A lower bound worked in full for HAsS, (4e, 3o)

The model geometry is Cs, with these bond lengths in Å: As–S 2.04; As–H 1.55. Angle: H–As–S 101°. H is the Coulomb Hamiltonian of 4 electrons in the 3 natural orbitals of a ¹A′ CASSCF/cc-pVDZ solution, with 23 inner orbitals (18 a′, 5 a″) kept full.

Orbitals (Cs labels; main atomic weights):
1 (a′): mainly s; As 4s 49%, S 3s 26%
2 (a″): π(As–S); S 3p 58%, As 4p 41%
3 (a″): π*(As–S); As 4p 57%, S 3p 42%

With E_pq = Σ_σ a†_pσ a_qσ, and leaving out the constant energy of the nuclei and inner orbitals, H = Σ h_pq E_pq + ½ Σ (pq|rs)(E_pq E_rs − δ_qr E_ps). The integrals below, rounded to whole millihartrees (mEh), define this finite model, whose lower bounds say nothing about the continuum. Those not related to them by permutation symmetry are zero.
h₁₁ = −1608, h₂₂ = −1334, h₃₃ = −1164, h₂₃ = −29
(11|11) = 367, (22|22) = 356, (33|33) = 346, (11|22) = 311, (11|33) = 329, (22|33) = 340
(12|12) = 31, (13|13) = 56, (23|23) = 104
(11|23) = −12, (12|13) = −8, (22|23) = 36, (23|33) = 11

Enclose its lowest singlet energy E by a trial state and a certificate short enough to check.

Energy bounds are rounded outwards (lower ones down, upper ones up), and floors on eigenvalues are rounded down. Gaps come from the printed energies.

The determinant Φ with occupations |220⟩ has E₀ = 2h₁₁ + 2h₂₂ + (11|11) + (22|22) + 4(11|22) − 2(12|12) = −3979. These orthogonal functions have its spin:
E₃₂²Φ/2, with coupling to Φ (23|23) = 104, lies −2h₂₂ + 2h₃₃ − (22|22) + (33|33) − 4(11|22) + 4(11|33) + 2(12|12) − 2(13|13) = 352 above it
E₃₁²Φ/2, with coupling to Φ (13|13) = 56, lies −2h₁₁ + 2h₃₃ − (11|11) + (33|33) − 4(11|22) + 4(22|33) + 2(12|12) − 2(23|23) = 837 above it
On Φ and these, H − E₀ has the lower triangle [0; 104, 352; 56, 31, 837]. The coefficients 1, −0.27, −0.05 give E ≤ −3979 − 33.1697/1.0754 ≤ −4009.84. Full CI, which is numerically exact, gives E ≤ −4009.866, so the correlation energy E₀ − E is 30.866 mEh.

On 4 electrons, H is a sum over pairs of K = (h + h′)/3 + v, where h and h′ act on the pair's two electrons and v is their repulsion. A singlet has on average 3 singlet and 3 triplet pairs. Each costs at least K's lowest eigenvalue for its spin (the D condition). The normalized pair 11 has 2×(−1608)/3 + 367 = −705.0, and 12 has (−1608 − 1334)/3 + 311 ± 31. Here are K's blocks, as rounded lower triangles, each with a floor on its eigenvalues that was proved by exact elimination.
Singlet 11, 22, 23, 33: [−705.0; 31.0, −533.3; −11.3, 37.2, −388.7; 56.0, 104.0, 1.9, −430.0] ≥ −717.4
Singlet 12, 13: [−638.7; −29.7, −539.0] ≥ −646.9
Triplet 12, 13: [−700.7; −13.7, −651.0] ≥ −704.3
Triplet 23: at least −596.7
So E ≥ −3×717.4 − 3×704.3 = −4265.1, a gap of 827% of the correlation energy.

Holes give the Q condition. The full shell has the Fock elements F₁₁ = −1608 + 367 + 2×311 − 31 + 2×329 − 56 = −48, F₂₂ = −1334 + 356 + 2×311 − 31 + 2×340 − 104 = 189, F₃₃ = −1164 + 346 + 2×329 − 56 + 2×340 − 104 = 360 and F₂₃ = 2, and the energy tr(h + F) = −3605. Its 2 holes have −F for h and the same repulsion, and form one singlet pair.
Singlet 11, 22, 23, 33: [463.00; 31.00, −22.00; −11.31, 48.08, −105.00; 56.00, 104.00, 12.73, −374.00] ≥ −404.87
Singlet 12, 13: [201.00; −22.00, 73.00] ≥ 69.32
So E ≥ −3605 − 404.87 = −4009.87, which is exact but for rounding, since any state of one pair is allowed.